Bounds from the relative motion of a pair: 6 electrons (3 up, 3 down) in a 3D trap at coupling 1

In the 3D continuum and in oscillator units, 6 electrons (3 up, 3 down) have H = Σ (pᵢ² + rᵢ²)/2 + Σ 1/rᵢⱼ, with 15 pairs. Bound the lowest energy E.

Final and intermediate bounds are rounded outwards (lower ones down, upper ones up), with their coefficients rounded in the safe direction. Gaps come from the printed bounds.

1. Hall and Post's identity. Σ pᵢ² = ((Σ pᵢ)² + Σ (pᵢ − pⱼ)²)/6, and the same holds for positions. So H is the centre of mass, at 3/2, plus 1/3 of a sum over pairs of h = −∇² + r²/4 + 3/r. Total spin at least 0 makes at least 3·6·4/8 = 9 of the 15 pairs triplets on average, and those are odd in r. Odd levels lie higher, so that least number is the worst case.

2. The pair. If φu > 0 and Q = r(h − ε)(φu)/φ ≥ 0, then h ≥ ε at that angular momentum, by Barta's inequality. The polynomial u is the series solution of Q = 0, cut off and rounded down.
Even pairs are lowest at ℓ = 0.
ε = 3.29, φ = exp(−0.205r²): Q = −ru″ − (2 − 0.82r²)u′ + (3 − 2.06r + 0.0819r³)u.
Then u = 1 + 1.5r gives Q ≥ 2.44r − 1.86r² + 0.0819r³ + 0.122r⁴ ≥ r(r − 2.042)²(0.58014 + 0.122r), term by term.
Odd pairs are lowest at ℓ = 1.
ε = 3.92, φ = r·exp(−0.235r²): Q = −ru″ − (4 − 0.94r²)u′ + (3 − 1.57r + 0.0291r³)u.
Then u = 1 + 0.75r gives Q ≥ 0.68r − 0.473r² + 0.0291r³ + 0.0218r⁴ ≥ r(r − 2.29)²(0.1289 + 0.0218r), term by term.
Hence E ≥ 3/2 + 2·3.29 + 3·3.92 = 19.84.

3. A trial state. Fill the unit oscillator's orbitals, labelled by Cartesian quanta: (0,0,0) (1,0,0) (0,0,1) for spin up; (0,0,0) (1,0,0) (0,1,0) for spin down. The pair distribution follows from the form factors ⟨a|e^(ik·r)|b⟩, quoted without e^(−x/2), where x = k²/2. Each mode contributes the Laguerre polynomial Lₙ(y) on the diagonal, and the squared modulus (m!/n!)y^(n−m)[Lₘ^(n−m)(y)]² between m < n quanta, with y half the square of that component of k. The squared form factors between different orbitals average to x/3 for (0,0,0)(1,0,0), (0,0,0)(0,0,1), (0,0,0)(0,1,0); x²/15 for (1,0,0)(0,0,1), (1,0,0)(0,1,0).
Averaged over directions, the square of the diagonal form factors' sum is 36 − 16x + 28x²/15.
Exchange removes the sum of all squared moduli, 3 + 8x²/15 (spin up) and 3 + 8x²/15 (spin down).
Halving the rest, Σ⟨e^(ik·rᵢⱼ)⟩ = (15 − 8x + 0.4x²)e^(−x). By Fourier transformation, xʲe^(−x) adds to ⟨rˢ⟩ the Gaussian's value times (−s/2)(1 − s/2)…(j − 1 − s/2).
In Σ⟨1/rᵢⱼ⟩ the powers of x count as 1, 1/2, 3/4 times √(2/π), which gives (15 − 4 + 0.3)·√(2/π) ≤ 9.0161.
No particle can lose a quantum, so the centre of mass is in its ground state, and the relative motion has the oscillator energy 4 + 15/2 = 23/2, half of it kinetic.

4. The upper bound. Stretching only the relative coordinates by t gives ⟨H⟩ ≤ 3/2 + 23/(4t²) + 23t²/4 + 9.0161/t. At t = 1.18, E ≤ 21.277.

Result: 19.84 ≤ E ≤ 21.277. The gap is 17.4% of the trial energy's rise above the free level, 21.277 − 13 = 8.277. The pair's numerical solution, which guided each ε, would raise 19.84 to 20.207 (uncertified).

Second case. 6 electrons (3 up, 3 down) have H = Σ (pᵢ² + rᵢ²)/2 + Σ 1.7/rᵢⱼ, with 15 pairs.

1. Hall and Post's identity. Σ pᵢ² = ((Σ pᵢ)² + Σ (pᵢ − pⱼ)²)/6, and the same holds for positions. So H is the centre of mass, at 3/2, plus 1/3 of a sum over pairs of h = −∇² + r²/4 + 5.1/r. Total spin at least 0 makes at least 3·6·4/8 = 9 of the 15 pairs triplets on average, and those are odd in r.

2. The pair.
Even pairs are lowest at ℓ = 0.
ε = 4.17, φ = exp(−0.165r²): Q = −ru″ − (2 − 0.66r²)u′ + (5.1 − 3.18r + 0.1411r³)u.
Then u = 1 + 2.5r gives Q ≥ 0.1 + 9.57r − 6.3r² + 0.141r³ + 0.352r⁴ ≥ r(r − 2.32)²(1.774 + 0.352r), term by term.
ε = 4.37, φ = exp(−0.225r²): Q = −ru″ − (2 − 0.9r²)u′ + (5.1 − 3.02r + 0.0475r³)u.
Then u = 1 + 2.5r + 1.6r² gives Q ≥ 0.1 + 0.13r + 2.86r² − 1.91r³ + 0.118r⁴ + 0.076r⁵ ≥ r²(r − 2.423)²(0.48629 + 0.076r), term by term.
Odd pairs are lowest at ℓ = 1.
ε = 4.74, φ = r·exp(−0.21r²): Q = −ru″ − (4 − 0.84r²)u′ + (5.1 − 2.64r + 0.0736r³)u.
Then u = 1 + 1.27r gives Q ≥ 0.02 + 3.837r − 2.286r² + 0.0736r³ + 0.09347r⁴ ≥ r(r − 2.61)²(0.5615 + 0.09347r), term by term.
ε = 4.847, φ = r·exp(−0.245r²): Q = −ru″ − (4 − 0.98r²)u′ + (5.1 − 2.397r + 0.0099r³)u.
Then u = 1 + 1.275r + 0.4105r² gives Q ≥ 0.0005r + 0.28687r² − 0.16949r³ + 0.012622r⁴ + 0.0040639r⁵ ≥ r²(r − 2.835)²(0.035664 + 0.0040639r), term by term.
The first polynomials give E ≥ 3/2 + 2·4.17 + 3·4.74 = 24.06, and the last E ≥ 3/2 + 2·4.37 + 3·4.847 = 24.781.

3. A trial state. As in the last case.

4. The upper bound. Stretching only the relative coordinates by t gives ⟨H⟩ ≤ 3/2 + 23/(4t²) + 23t²/4 + 15.328/t. At t = 1.28, E ≤ 26.406.

Result: 24.781 ≤ E ≤ 26.406. Relative to the trial energy's rise above the free level, 26.406 − 13 = 13.406, the gaps are 17.5% (first polynomial) and 12.1% (last polynomial). The pair's numerical solution would raise 24.781 to 24.950 (uncertified).

Third case. 6 electrons (3 up, 3 down) have H = Σ (pᵢ² + rᵢ²)/2 + Σ 2.3/rᵢⱼ, with 15 pairs.

1. Hall and Post's identity. Σ pᵢ² = ((Σ pᵢ)² + Σ (pᵢ − pⱼ)²)/6, and the same holds for positions. So H is the centre of mass, at 3/2, plus 1/3 of a sum over pairs of h = −∇² + r²/4 + 6.9/r. Total spin at least 0 makes at least 3·6·4/8 = 9 of the 15 pairs triplets on average, and those are odd in r.

2. The pair.
Even pairs are lowest at ℓ = 0.
ε = 4.8, φ = exp(−0.125r²): Q = −ru″ − (2 − 0.5r²)u′ + (6.9 − 4.05r + 0.1875r³)u.
Then u = 1 + 3.4r gives Q ≥ 0.1 + 19.4r − 12.1r² + 0.187r³ + 0.637r⁴ ≥ r(r − 2.43)²(3.282 + 0.637r), term by term.
ε = 5.10, φ = exp(−0.205r²): Q = −ru″ − (2 − 0.82r²)u′ + (6.9 − 3.87r + 0.0819r³)u.
Then u = 1 + 3.45r + 3.32r² gives Q ≥ 0.015r + 12.38r² − 7.322r³ + 0.2825r⁴ + 0.2719r⁵ ≥ r²(r − 2.670)²(1.7344 + 0.2719r), term by term.
ε = 5.198, φ = exp(−0.24r²): Q = −ru″ − (2 − 0.96r²)u′ + (6.9 − 3.758r + 0.0196r³)u.
Then u = 1 + 3.45r + 3.341r² + 1.116r³ gives Q ≥ 0.001r + 0.0078r² + 1.5792r³ − 0.91223r⁴ + 0.065483r⁵ + 0.021873r⁶ ≥ r³(r − 2.87)²(0.1910 + 0.021873r), term by term.
Odd pairs are lowest at ℓ = 1.
ε = 5.37, φ = r·exp(−0.185r²): Q = −ru″ − (4 − 0.74r²)u′ + (6.9 − 3.52r + 0.1131r³)u.
Then u = 1 + 1.7r gives Q ≥ 0.1 + 8.21r − 4.73r² + 0.113r³ + 0.192r⁴ ≥ r(r − 2.68)²(1.142 + 0.192r), term by term.
ε = 5.52, φ = r·exp(−0.23r²): Q = −ru″ − (4 − 0.92r²)u′ + (6.9 − 3.22r + 0.0384r³)u.
Then u = 1 + 1.72r + 0.864r² gives Q ≥ 0.02 + 0.008r + 2.005r² − 1.154r³ + 0.06604r⁴ + 0.03317r⁵ ≥ r²(r − 2.81)²(0.2524 + 0.03317r), term by term.
The first polynomials give E ≥ 3/2 + 2·4.8 + 3·5.37 = 27.21, and the last E ≥ 3/2 + 2·5.198 + 3·5.52 ≥ 28.45.

3. A trial state. As in the last case.

4. The upper bound. Stretching only the relative coordinates by t gives ⟨H⟩ ≤ 3/2 + 23/(4t²) + 23t²/4 + 20.738/t. At t = 1.36, E ≤ 30.50.

Result: 28.45 ≤ E ≤ 30.50. Relative to the trial energy's rise above the free level, 30.50 − 13 = 17.5, the gaps are 18.8% (first polynomial) and 11.7% (last polynomial). The pair's numerical solution would raise 28.45 to 28.64 (uncertified).